A lower bound on the ²P energy of Ni²³⁺, starting from three moments of the distance between electrons

In Ni²³⁺, N = 5 electrons move around a fixed nucleus of charge Z = 28. In atomic units their nonrelativistic Hamiltonian is H = Σ h_i + Σ 1/r_ij, with h = −½∇² − Z/r and the second sum over the 10 pairs. We bound E, the lowest energy with total spin S = 1/2, orbital angular momentum L = 1 and even parity, in the continuum and not just in a basis set. H conserves those and the z components of S and L, so we fix them all. States and levels of H always mean those of this sector. Working is shown rounded, but the final bounds have been verified in interval arithmetic from the exact integrals. Bounds on E are rounded outwards, and the windows between them come from the printed numbers. Some other working uses unrounded values, so its last digits may not match, and a number printed as zero may only be small.

Shells and pairs
The levels of h are −Z²/2n², which is −392 for the K shell (1s) and −98 for the L shell (2s and 2p). Call everything orthogonal to them external, or X. There h ≥ −Z²/18 = −43.6. The lowest occupation of the shells is K²L³, with a one-electron energy of −(11/8)Z² = −1078. Its only ²P term comes from the configuration 1s² 2s 2p².

The mean of any function of r₁₂ in a pair state is a combination of the direct and exchange radial integrals F^k and G^k of its k-th Legendre component. For Z = 1 these are:
integral | r₁₂ | 1/r₁₂ | 1/r₁₂²
F⁰(1s,1s) | 35/16 | 5/8 | 2/3
F⁰(1s,2s) | 1007/162 | 17/81 | 0.09007
G⁰(1s,2s) | −896/19683 | 16/729 | 512/10935
F⁰(1s,2p) | 2549/486 | 59/243 | 0.08833
G¹(1s,2p) | −896/2187 | 112/2187 | 256/3645
F⁰(2s,2s) | 2167/256 | 77/512 | 4/105
F⁰(2s,2p) | 2001/256 | 83/512 | 17/420
G¹(2s,2p) | −837/256 | 45/512 | 3/56
F⁰(2p,2p) | 1815/256 | 93/512 | 11/210
F²(2p,2p) | −165/256 | 45/512 | 2/21

They scale as 1/Z, Z and Z². Here are the pair states at Z = 28, with the mean number of pairs that the ²P term has in each.
pair | number | integrals | ⟨r₁₂⟩ | ⟨1/r₁₂⟩ | ⟨1/r₁₂²⟩
1s² ¹S | 1 | F⁰ | 0.07812 | 17.50 | 522.7
1s2s ¹S | 1/2 | F⁰ + G⁰ | 0.2204 | 6.491 | 107.3
1s2s ³S | 3/2 | F⁰ − G⁰ | 0.2236 | 5.262 | 33.90
1s2p ¹P° | 1 | F⁰ + (1/3)G¹ | 0.1824 | 7.276 | 87.60
1s2p ³P° | 3 | F⁰ − (1/3)G¹ | 0.1922 | 6.320 | 50.90
2s² ¹S | 0 | F⁰ | 0.3023 | 4.211 | 29.87
2s2p ¹P° | 3/2 | F⁰ + (1/3)G¹ | 0.2402 | 5.359 | 45.73
2s2p ³P° | 1/2 | F⁰ − (1/3)G¹ | 0.3181 | 3.719 | 17.73
2p² ¹S | 0 | F⁰ + (2/5)F² | 0.2440 | 6.070 | 70.93
2p² ³P | 1 | F⁰ − (1/5)F² | 0.2578 | 4.594 | 26.13
2p² ¹D | 0 | F⁰ + (1/25)F² | 0.2523 | 5.184 | 44.05
The pairs 2s² ¹S and 2p² ¹S have the same symmetry. The element between them, −G¹(2s,2p)/√3, is 0.06742 for r₁₂ and −1.421 for 1/r₁₂.

The upper bound
Summed over the pairs, the repulsion is 17.50 + (1/2)·6.491 + (3/2)·5.262 + 7.276 + 3·6.320 + (3/2)·5.359 + (1/2)·3.719 + 4.594 = 69.4, so the hydrogenic state has the energy −1008.6. With Z − q in place of Z in its orbitals, it has −(11/8)(Z² − q²) + 2.477(Z − q). That is least at q = 0.901, and gives E ≤ −1009.7. Hydrogenic orbitals with the separate charges 27.6 for 1s, 26.5 for 2s and 25.8 for 2p, made orthogonal in order of n, give E ≤ −1010.5.

A first lower bound
Bazley's inequality says that 1/r₁₂ ≥ Π(Π r₁₂ Π)⁻¹Π for any projector Π on pair states. For each pair we may choose Π according to where the other electrons are, since that commutes with everything that acts on the pair. Take Π to project on the KK, KL or LL pair states, whichever makes the number of K electrons 2. The resulting Hamiltonian conserves the occupation of the shells. With two K electrons, each pair within the K and L shells keeps a repulsion of 1/⟨r₁₂⟩. The exception is 2s² ¹S with 2p² ¹S, whose 2 × 2 matrix has to be inverted. That gives them 3.525 and 4.367, with −0.9739 between them. All other pairs keep nothing.

In K²L³ the repulsion kept is 12.80 + (1/2)·4.538 + (3/2)·4.472 + 5.481 + 3·5.203 + (3/2)·4.163 + (1/2)·3.144 + 3.879 = 54.6, which gives an energy of −1023.4. In K²L²X, the K and L electrons must have spin 0 or 1. Of such terms, 1s² 2s² with 1s² 2p² ¹S keeps the least repulsion, 12.80 + 4.538 + 3·4.472 + 3.525 = 34.3 in 1s² 2s², likewise 38.3 in 1s² 2p², and −1.0 between them. The lower eigenvalue of that matrix is 34.1. In the same way, each other occupation that occurs in the sector has a floor under its energy.
occupation | one-electron energy ≥ | lowest term | repulsion kept | floor
K²L²X | −1023.6 | 1s² 2s² with 1s² 2p² ¹S | 34.1 | −989.5
K²LX² | −969.1 | 1s² 2s ²S | 21.8 | −947.3
KL⁴ | −784.0 | – | 0 | −784.0
KL³X | −729.6 | – | 0 | −729.6
KL²X² | −675.1 | – | 0 | −675.1
L⁵ | −490.0 | – | 0 | −490.0
L⁴X | −435.6 | – | 0 | −435.6
L³X² | −381.1 | – | 0 | −381.1
Of the remaining occupations that symmetry doesn't rule out, K²X³ has the lowest floor, −901.9.
Every floor is higher, so E ≥ −1023.5.

Spending the spare energy
The other occupations have energy to spare, and we can trade it for more repulsion in the lowest one. Write V = 1/r₁₂, W = Π(Π r₁₂ Π)⁻¹Π and Q = 1 − Π. Bazley's inequality loses Δ = ΠVΠ − W. For any operator Y, expanding (1 − r₁₂Y)†V(1 − r₁₂Y) ≥ 0 gives V ≥ Y + Y† − Y†r₁₂Y. With Y = (1 − τ)W + τVΠ, that is V ≥ ΠVΠ − (1 − τ)²Δ + τ(QVΠ + ΠVQ). The last term takes the pair out of Π, and we remove it by completing a square with any κ > 0:
V ≥ ΠVΠ − (1 − τ)²Δ − τ²σ²/κ − κQ, where σ² = ΠV²Π − (ΠVΠ)².
The best τ is Δκ/(Δκ + σ²), which recovers τΔ. In return, a pair that is outside Π now attracts with strength κ. We use this only where the other electrons' shells are those of K²L³ less a pair in Π, with its own κ and τ for KK, KL and LL pairs, and keep Bazley's inequality elsewhere.

For example, 1s2p ³P° has Δ = 6.320 − 1/0.1922 = 1.12 and σ² = 50.90 − 6.320² = 10.9. For small κ a class of pairs recovers about κΔ²/σ². Q can be divided as well. Let a pair with both electrons external pay κ′ in place of κ. If σ′² is the share of σ² that comes from such states, then σ²/κ becomes (σ² − σ′²)/κ + σ′²/κ′. Finding σ′² takes further exact integrals, beyond the three moments. Summed over the pairs:
pairs | Δ | σ² | σ′² | Δ²/σ²
KK | 4.70 | 216 | 150 | 0.10
KL | 7.31 | 109 | 40.5 | 0.49
LL | 2.80 | 32.5 | 18.5 | 0.24

Each other occupation pays for every pair whose removal leaves the same shells as removing a pair from K²L³. Its spare energy, the height of its floor above −1023.4, has to cover both that payment and the gain in the bound.
occupation | spare energy | payment
K²L²X | 33.9 | 2κ_KL + 2κ_LL
K²LX² | 76.1 | κ′_LL
KL⁴ | 239.4 | 4κ_KK + 6κ_KL
KL³X | 293.9 | κ_KK + 3κ_KL
KL²X² | 348.3 | κ′_KL
L⁵ | 533.4 | 10κ_KK
L⁴X | 587.9 | 4κ_KK
L³X² | 642.3 | κ′_KK

The occupation with the least to spare for each payment is K²L²X. A unit of its spare energy buys at first 0.49/2 = 0.24 from KL pairs or 0.24/2 = 0.12 from LL pairs, if κ′ = κ. It pays nothing for KK pairs, so only the other occupations limit κ_KK. We optimize the prices in several forms, to two digits, and note which occupation has the least left over.
form | κ_KK | κ_KL | κ_LL | κ′_KK | κ′_KL | κ′_LL | least left over | gain
all equal | 7.4 | 7.4 | 7.4 | 7.4 | 7.4 | 7.4 | K²L²X | 4.2
only KK pairs | 53 | 0 | 0 | 53 | 0 | 0 | L⁵ | 2.5
only KK and KL pairs | 37 | 14 | 0 | 37 | 14 | 0 | K²L²X | 5.6
only KK and LL pairs | 52 | 0 | 14 | 52 | 0 | 14 | K²L²X | 4.0
κ′ = κ in each class | 43 | 10 | 4 | 43 | 10 | 4 | K²L²X | 5.9
all free | 44 | 9.1 | 3.8 | 630 | 340 | 67 | K²L²X | 8.1

The proof
KK pairs: σ²/κ is 66.2/44 + 150/630 = 1.74, so take τ = 0.73 ≈ 4.70/(4.70 + 1.74). The loss is 0.27²·4.70 + 0.73²·1.74 = 1.27.
KL pairs: σ²/κ is 68.9/9.1 + 40.5/340 = 7.69, so take τ = 0.49 ≈ 7.31/(7.31 + 7.69). The loss is 0.51²·7.31 + 0.49²·7.69 = 3.75.
LL pairs: σ²/κ is 14.0/3.8 + 18.5/67 = 3.95, so take τ = 0.41 ≈ 2.80/(2.80 + 3.95). The loss is 0.59²·2.80 + 0.41²·3.95 = 1.64.
So K²L³ keeps a repulsion of 69.4 − 6.7 = 62.7, for an energy of −1015.3. After paying, the lowest other floors are −989.5 − 2·9.1 − 2·3.8 = −1015.3 for K²L²X, −675.1 − 340 = −1015.1 for KL²X² and −784.0 − 4·44 − 6·9.1 = −1014.6 for KL⁴.

Result
−1015.4 ≤ E ≤ −1010.5. The window of 4.9 is 7.1% of the hydrogenic state's repulsion, where Bazley's inequality alone left 13.0.